The transverse-field Ising model on a butterfly with four outer sites, at Γ = 0.5

With Pauli matrices on 8 sites, H = C − Γ Σ Xᵢ and C = Σ J ZᵢZⱼ over 13 bonds:
J = 1 on 1–2, 1–3, 1–4, 1–5, 1–6, 2–3, 2–4, 2–7, 2–8, 3–5, 3–7, 4–6, 4–8
Bound the lowest energy E₀.

Bounds are rounded outwards (lower ones down, upper ones up), and the values g(b) are rounded down before they are summed. Errors come from the printed bounds.

C is least, −5, in 32 configurations, such as {2,5,6} down, which frustrates 1–3, 1–4, 3–7, 4–8. So −5 − 8×0.5 = −9 ≤ E₀ ≤ −5. Give each site half of its bonds' energy, of size at most ½Σ|J|. Xᵢ anticommutes with that, so E₀ ≥ −4×√(0.5² + 1²) − 2×√(0.5² + 2²) − 2×√(0.5² + 2.5²) ≥ −13.695. That ignores frustration. Sharing out only 0.1C, and bounding the rest by C's minimum, E₀ ≥ −0.9×5 − 4×√(0.5² + 0.1²) − 2×√(0.5² + 0.2²) − 2×√(0.5² + 0.25²) ≥ −8.735.

No off-diagonal element is positive, so E₀ ≥ min Hψ/ψ over configurations, for any ψ > 0 (Barta). Take ψ = r^(C/2) with r = 0.64. If flipping site i raises C by 2bᵢ, then Hψ/ψ = Σ g(bᵢ) with g(b) = −b/2 − 0.5×0.64ᵇ, which is at least −2.554 at b = 5, −2.084 at 4, −1.632 at 3, −1.205 at 2, −0.82 at 1, −0.5 at 0, −0.282 at −1, −0.221 at −2, −0.408 at −3, −0.981 at −4, −2.157 at −5. The worst configuration at each value of C:
C | configurations | down spins of the worst | Hψ/ψ
−5 | 32 | {2,5,6} | g(5) + 2g(2) + g(1) + 4g(0) ≥ −7.784
−3 | 50 | {3,4} | 2g(4) + 4g(0) + 2g(−1) ≥ −6.732
−1 | 64 | {2,5} | g(5) + g(2) + 3g(0) + g(−1) + 2g(−2) ≥ −5.983
1 | 40 | {4,5} | g(4) + g(2) + 2g(0) + g(−1) + 2g(−2) + g(−3) ≥ −5.421
3 | 32 | {1} | g(5) + 2g(0) + 4g(−2) + g(−3) ≥ −4.846
5 | 28 | {5,6} | 2g(2) + g(−1) + 4g(−2) + g(−5) ≥ −5.733
9 | 8 | {5} | g(2) + 4g(−2) + g(−3) + g(−4) + g(−5) ≥ −5.635
13 | 2 | {} | 4g(−2) + 2g(−4) + 2g(−5) ≥ −7.16
So Barta's bound is E₀ ≥ −7.784.

The eigenvector certifies −7.08002 ≤ E₀ ≤ −7.08001. It has mean X ≈ 0.64, and weight ≈ 0.85 on the 32 minima of C. Optimized Barta and Rayleigh bounds, with sizes counted after symmetry, and errors from that upper end relative to the 2.08001 that it gains below −5:
  log ψ ∝ C (1 parameter): −7.773 (33%) and −6.932 (7.1%)
  a weight per bond (4 parameters): −7.551 (23%) and −7.014 (3.2%)
  + ZᵢZⱼ at distance 2 (9 parameters): −7.271 (9.2%) and −7.068 (0.58%)
  + all ZᵢZⱼ (10 parameters): −7.249 (8.1%) and −7.0710 (0.43%)
  + any function of each bᵢ (15 parameters): −7.136 (2.7%) and −7.0770 (0.14%)
Minimizing ⟨H⟩ subject only to ⟨O†O⟩ ≥ 0 needs no enumeration. It gives −7.789 (34%; 33 moments) with O spanned by 1 and single Paulis, −7.518 (21%; 65 moments) with bond ZZ too and −7.0900 (0.48%; 342 moments, 0.2 s) with all bond strings.

The two simple lower bounds at other fields, each retuned, with wC shared out among the sites and the rest bounded by C's minimum:
Γ | w | anticommutation ≥ | r | Barta ≥ | E₀ ≤
0.25 | 0.05 | −6.87 | 0.55 | −6.31 | −5.92
1 | 0.25 | −12.47 | 0.732 | −11.02 | −10.06
3 | 0.7 | −27.39 | 0.8684 | −25.62 | −24.89
10 | 1 | −81.22 | 0.9535 | −80.60 | −80.30